Inversion of the oxiranyl radical with a breathing coordinate

In the oxiranyl radical (SMILES [CH]1CO1), let x be the part of the nuclei's displacement that changes sign when the pyramid at the three-coordinate C inverts, and y the accompanying part that does not, in mass-weighted units of 0.620 and 0.195 √u Å. In cm⁻¹, on the whole plane,

H = −43.9 ∂²/∂x² − 444 ∂²/∂y² + V(x) + 4090(y − x²)², V = −3463x² + 1469x⁴.

The surface was fitted to B3LYP/def2-TZVPP energies near the valley, for |x| ≤ 1.25 (rms error 100 cm⁻¹); the rounded numbers define H. With other modes frozen and an approximate barrier, its splittings can be far from the molecule's. Bound the lowest levels that are even and odd in x, E₀ and E₁, and δ = E₁ − E₀. All claims are about this model, not about experiment.

Bounds, including intermediate ones, derived ones and any figure marked "at least", are rounded outwards (lower ones down, upper ones up). Percentages and values of δ come from the printed numbers.

The valley y = x² has minima of −2040.9 at x = ±1.086. At each x, the motion in y is an oscillator with ground energy √(444·4090) ≥ 1347.575. Replacing it by that number lowers H (Brattsev and Epstein's form of the Born–Oppenheimer bound). The remaining −43.9 d²/dx² + V has certified levels above −1510.077 and −1509.635, so E₀ and E₁ are at least −162.502 and −162.060.

The same oscillator state, f(x)exp(−a(y − x²)²/2) with a = √(4090/444), gives Born and Huang's upper bounds. Its dependence on x adds 2·43.9·ax² ≤ 266.5x² to V, and the levels are at most 115.503 and 116.703. Holding the Gaussian at y = 1 instead turns V into 4090 − 11643x² + 5559x⁴, and gives 330.190 and 330.192.

For a convergent lower bound, set aside 0.2 of the spring as a fixed oscillator:

4090(y − x²)² = 818(y − 1)² + 3272S² − (818/0.8)(x² − 1)², S = y − 1 − (x² − 1)/0.8.

V plus the negative term is about −15529.28 + 3672.1x² + 446.5(x² − 5.7)². So H is two oscillators, with quanta 803.01 and 1205.3, plus squares. Bazley and Fox's S² ≥ SPS, with P the projector on products of N states in x, of one parity, and L in y, and the like for the other square, leaves a finite matrix. The upper ends are Ritz values in (N + 1) × (L + 1) states. Past 8 × 6, each row is the tightest on E₀ of three sizes tried.

N × L | E₀ | E₁ | δ | time
3 × 2 | [−9410, 398] | [−8467, 285] | [−8865, 9695] | 20 ms
4 × 3 | [−7482, 150] | [−6473, 112] | [−6623, 7594] | 30 ms
6 × 4 | [−3324, 53] | [−2481, 50] | [−2534, 3374] | 30 ms
8 × 6 | [−71, 32] | [18, 33] | [−14, 104] | 30 ms
11 × 8 | [27.9, 29.4] | [28.6, 30.0] | [−0.8, 2.1] | 60 ms
15 × 11 | [29.015, 29.076] | [29.633, 29.693] | [0.55, 0.68] | 200 ms
15 × 19 | [29.06051, 29.06124] | [29.67815, 29.67857] | [0.6169, 0.6181] | 500 ms

This passes the adiabatic lower bound at 8 × 6. Relative to the zero-point energy 2070, that bound is off by 9.3%, Born and Huang's by 4.2% and the fixed Gaussian's by 15%. For this model of the oxiranyl radical, the best bounds above give 0.6169 ≤ δ ≤ 0.6181. Differences of one-sided bounds are not bounds: the valley alone gives δ ≈ 0.442 (too low), Born and Huang's state gives δ ≈ 1.2 (too high) and the fixed Gaussian gives δ ≈ 0.002 (too low). E₀ lies below the saddle's energy plus the zero-point energy in y, by at least 1300.

Gaps and ratios use the printed bounds unless stated. Intermediate decimals and uncertified values are each rounded from full precision.